A dilute three-dimensional Bose gas with a hard core and four repulsive steps

Spinless bosons fill space, with ħ = mass = 1 and a pair potential v(r) that is infinite for r < 0.1, 36 up to r = 0.3, 25 up to r = 0.6, 9 up to r = 0.9, 1 up to r = 1 and 0 beyond. We bound the ground-state energy per particle, e, in the thermodynamic limit, at the densities n = 0.0005, n = 10⁻⁷, n = 2×10⁻⁹ and n = 2×10⁻¹⁹.

Bounds on e are rounded outwards (lower ones down, upper ones up), and the gaps between them come from the printed numbers. Each k² is rounded down.

Solve ∇²f = vf outwards, with sinh(κr)/r and cosh(κr)/r, κ = √v: κ = 6 gives f′/f = 3.864 at r = 0.3, κ = 5 gives f′/f = 3.424 at r = 0.6, κ = 3 gives f′/f = 2.157 at r = 0.9 and κ = 1 gives f′/f = 1.5401 at r = 1. Matching 1 − a/r gives the scattering length a = 1.5401/2.5401 = 0.60631. Energies marked * are in units of the dilute limit, 2πna.

Dyson's lemma. If −∇²f + vf = k²f has f > 0 and f′ ≥ 0 up to R, then integrating along rays in the other particles' Voronoi cells gives H ≥ k²X/2, where X counts the particles with a neighbour within R. The others form a packing, so their share is at most √2/(nR³) (Hales), and e ≥ k²(1 − share)/2.

From above, take such an f with f′(b) just above 0, scaled to 1 from b on. Its product over pairs has e = (n/2)∫g(v − ½∇²ln f) (Jackson–Feenberg). The bracket is nonnegative, and as f ≤ 1 the pair distribution obeys g ≤ f²/(1 − h)², with h = n∫(1 − f²). So e ≤ e₂/(1 − h)², where e₂ = (n/2)∫(f′² + vf²).

Quantity | n = 0.0005 | n = 10⁻⁷ | n = 2×10⁻⁹ | n = 2×10⁻¹⁹
na³ | 0.000111 | 2.23×10⁻⁸ | 4.46×10⁻¹⁰ | 4.46×10⁻²⁰
R | 17 | 310 | 1100 | 2.6×10⁶
k² | 0.000395 | 6.12×10⁻⁸ | 1.36×10⁻⁹ | 1.03×10⁻¹⁹
packed share | 0.576 | 0.475 | 0.531 | 0.40231
e* ≥ | 0.0439 | 0.0421 | 0.0418 | 0.0403
b | 6 | 100 | 400 | 800000
h | 0.0289 | 0.001534 | 0.000489 | 1.95×10⁻⁷
e₂* | 1.1352 | 1.007310 | 1.00182 | 1.0000
e* ≤ | 1.2038 | 1.0105 | 1.0029 | 1.0001

Cells (Lieb–Yngvason). In Neumann cells of side ℓ, keep a share η of the kinetic energy, with gap Δ = ηπ²/(2ℓ²), and turn the rest into UX, with U = (1 − η)k²/2. In the constant state |0⟩ of p particles, let q be the chance that a pair is within R, and q₀ ≤ 1 its value without walls. Then ⟨X⟩ ≥ x = p(q/q₀)(1 − (1 − q₀)^(p−1)), and counting pairs gives ⟨X²⟩/⟨X⟩ ≤ w = min(p, p(p − 1)q[2 + (p − 2)(4q₀ + (p − 3)q)]/x). Since X ≥ X|0⟩⟨0|X/⟨X⟩, the cell's energy Eₚ is at least the smaller root of E² − (Δ + Uw)E + ΔUx, and E₁ = 0. If Eₚ ≥ μp − c up to a p at which Eₚ ≥ μp, superadditivity extends that to all p, and e ≥ μ − c/(nℓ³). The tables show a few p, and their x, w and Eₚ* use unrounded inputs.

n = 0.0005: ℓ = 16, R = 6.6, k² = 0.00753 and η = 0.47 give Δ* = 4.76, U* = 1.05 and q = 0.1759. Take μ* = 0.2588.
p | 2 | 4 | 6
x | 0.3517 | 1.551 | 2.959
w | 2.000 | 4.000 | 6.000
Eₚ* | 0.2661 | 0.9684 | 1.554
Eₚ* − μ*p | −0.2515 | −0.0668 | 0.0012
The worst of all p ≤ 6 is p = 1, so e* ≥ 0.2588 − 0.2588/2.048, which certifies 0.132.

n = 10⁻⁷: ℓ = 340, R = 87, k² = 0.00000279 and η = 0.25 give Δ* = 28.0, U* = 2.75 and q = 0.05169. Take μ* = 0.6037.
p | 2 | 3 | 10 | 17
x | 0.1034 | 0.2992 | 3.539 | 8.612
w | 2.000 | 2.364 | 9.386 | 17.00
Eₚ* | 0.2391 | 0.6806 | 5.656 | 10.29
Eₚ* − μ*p | −0.9683 | −1.1305 | −0.381 | 0.0271
The worst of all p ≤ 17 is p = 3, so e* ≥ 0.6037 − 1.1305/3.9304, which certifies 0.316.

n = 2×10⁻⁹: ℓ = 1500, R = 270, k² = 9.27×10⁻⁸ and η = 0.2 give Δ* = 57.6, U* = 4.87 and q = 0.01978. Take μ* = 0.8557.
p | 2 | 3 | 7 | 13 | 19
x | 0.03956 | 0.1172 | 0.7816 | 2.703 | 5.527
w | 2.000 | 2.124 | 3.065 | 5.994 | 11.06
Eₚ* | 0.1651 | 0.4872 | 3.159 | 9.849 | 16.28
Eₚ* − μ*p | −1.5463 | −2.0799 | −2.8309 | −1.2751 | 0.0217
The worst of all p ≤ 19 is p = 7, so e* ≥ 0.8557 − 2.8309/6.75, which certifies 0.436.

n = 2×10⁻¹⁹: ℓ = 8.4×10⁶, R = 310000, k² = 6.1×10⁻¹⁷ and η = 0.031 give Δ* = 2850, U* = 38.8 and q = 0.0002019. Take μ* = 1.772.
p | 2 | 59 | 119 | 303 | 486
x | 0.0004038 | 0.6868 | 2.801 | 17.90 | 45.25
w | 2.000 | 2.709 | 4.899 | 21.14 | 52.18
Eₚ* | 0.01525 | 25.92 | 105.5 | 656.7 | 1468
Eₚ* − μ*p | −3.52875 | −78.628 | −105.368 | 119.784 | 606.808
The worst of all p ≤ 486 is p = 119, so e* ≥ 1.772 − 105.368/118.5408, which certifies 0.883.

Result | n = 0.0005 | n = 10⁻⁷ | n = 2×10⁻⁹ | n = 2×10⁻¹⁹
e* ≥, cells reoptimized for Temple's Ux(Δ − Uw)/(Δ − Ux) | 0.0725 | 0.279 | 0.409 | 0.881
best gap/upper bound | 89% | 69% | 57% | 12%